Contact forces on a line: energy bounds for AAAABB with masses 1 : 6

Particles on a continuous line, at zero total momentum, have H = Σpᵢ²/2mᵢ − Σgᵢⱼ δ(xᵢ − xⱼ), with ħ = 1, masses m_A = 1 and m_B = 6, and couplings g_AA = −1, g_AB = 2 and g_BB = 1. Like particles are bosons. Bound the bottom E of the spectrum of AAAABB, and test its stability.

Bounds given as decimals are rounded outwards (lower ones down, upper ones up), and decimal values of ε down. Percentages come from the printed numbers.

Pairs. If the kinetic energy is shared out as Σaᵢⱼpᵢⱼ², with pᵢⱼ conjugate to xᵢ − xⱼ, each attractive pair contributes at least −g²/4a. With μ the reduced mass, the naive a = 1/(10μ) drops the pairs' overall motion, and Hall and Post's a = (mᵢ + mⱼ)/(2μΣm) does not. Their optimized version also mixes spectators' momenta into each pᵢⱼ (particles are numbered alphabetically). Percentages are gaps to the best upper bound, relative to its size.
The attractive pairs AB and BB get a = (7/60, 1/30) and E ≥ 8 × (−60/7) − 15/2 = −1065/14 (373%), or a = (49/192, 1/8) and E ≥ 8 × (−192/49) − 2 = −1634/49 (107%). With p₁₅ = (p₁ − p₅)/2 − (151/396)(p₂ + p₃ + p₄) − (131/396)p₆ and p₅₆ = (p₅ − p₆)/2, the shares can be a = (0.3218, 0.09295), rounded down, and E ≥ −27.55 (71%).

Orderings. Cut space into the orderings of the particles, and split each contact's g into shares y and y′ for the two orderings that meet there. In one ordering, give the particles numbers u that step up by y from left to right. Completing the squares |∂ᵢΨ + 2mᵢuᵢΨ|², with Σmu shifted to 0, absorbs those shares and leaves the energy ε = −2[Σmu² − (Σmu)²/Σm], so E ≥ min ε. One choice is y = g/2. Another is Barta's, 2mᵢuᵢ = −∂ᵢ ln ψ for ψ = exp(−Σκᵢⱼ|xᵢ − xⱼ|) with κ = μg, and then ε is ψ's local energy. Mirror images are counted together.
Here κ = −1/2 (AA), 12/7 (AB) and 3 (BB).
ordering | ε for y = g/2 | 2mu from ψ | its ε
AAAABB | −11/2 | −27/14, −41/14, −55/14, −69/14, 27/7, 69/7 | −1732/49
AAABAB | −1151/32 | −27/14, −41/14, −55/14, 3/7, −3/2, 69/7 | −1132/49
AAABBA | −71/8 | −27/14, −41/14, −55/14, 3/7, 45/7, 27/14 | −940/49
AABAAB | −175/8 | −27/14, −41/14, −3, −1/2, −3/2, 69/7 | −796/49
AABABA | −1415/32 | −27/14, −41/14, −3, −1/2, 45/7, 27/14 | −604/49
AABBAA | −10 | −27/14, −41/14, −3, 3, 41/14, 27/14 | −676/49
ABAAAB | −359/32 | −27/14, −45/7, 1/2, −1/2, −3/2, 69/7 | −724/49
ABAABA | −26 | −27/14, −45/7, 1/2, −1/2, 45/7, 27/14 | −76/7
BAAAAB | −4 | −69/7, 3/2, 1/2, −1/2, −3/2, 69/7 | −916/49
Halving is limited by AABABA, where u = (0, −1/2, 1/2, 3/2, 5/2, 7/2) and E ≥ −2[215/4 − (45/2)²/16] = −1415/32 (175%). Barta's choice is limited by AAAABB, and gives E ≥ −1732/49 (120%).

Best shares. Maximizing min ε, with y + y′ ≥ g at each contact, is a convex problem, whose solution is rounded here. The last column compares its multipliers with the orderings' probabilities in the best one-term trial state, each rounded so that they add up to 1.
ordering | y | ε | probability
AAAABB | −0.5, −0.5, −0.5, 1.95, 0.5 | −16.62 | 0.091 / 0.045
AAABAB | −0.5, −0.5, 1.39, 0.05, 0.97 | −16.72 | 0.086 / 0.060
AAABBA | −0.5, −0.5, 1.66, 0.5, 1.03 | −16.62 | 0.281 / 0.261
AABAAB | −0.5, 0.91, 0.61, −0.5, 1.19 | −16.57 | 0.058 / 0.057
AABABA | −0.5, 1.11, 0.34, 0.65, 0.81 | −16.63 | 0.210 / 0.249
AABBAA | −0.5, 1.35, 0.5, 1.35, −0.5 | −16.58 | 0.193 / 0.222
ABAAAB | 0.48, 1.09, −0.5, −0.5, 1.37 | −16.51 | 0.026 / 0.032
ABAABA | 0.63, 0.89, −0.5, 0.89, 0.63 | −16.54 | 0.052 / 0.070
BAAAAB | 1.52, −0.5, −0.5, −0.5, 1.52 | −16.73 | 0.003 / 0.004
So E ≥ −16.73, and with six decimals in y, E ≥ −16.61 (3.2%, 0.09 s).

Upper bounds. The state exp(−Σ c × gap between neighbours) is continuous if each rate c depends only on the two groups that the gap separates, and an ordering then has weight Π1/c, as does its mirror image.
Barta's ψ has c = 27/14 (A|AAABB), 69/7 (B|AAAAB), 34/7 (AA|AABB), 117/14 (AB|AAAB), 96/7 (BB|AAAA), 123/14 (AAA|ABB) and 55/7 (AAB|AAB), and the weighted mean of its ε gives E ≤ −15.73. Rates (2.2, 9.6, 5, 8.9, 12, 8.3, 8.7) give −16.00, and a sum of six such terms gives −16.09 (4.9 s).

Result. The same method bounds the fragments, whose energies are the break-up thresholds. For the whole cluster, −16.61 ≤ E ≤ −16.09. The thresholds obey E(AAABB) ≥ −14.35, E(AABB) + E(AA) ≥ −11.17, E(ABB) + E(AAA) ≥ −6.92 and E(AAB) + E(AAB) ≥ −5.55, and the rest are no lower than the last, so AAAABB is stable by at least 1.7.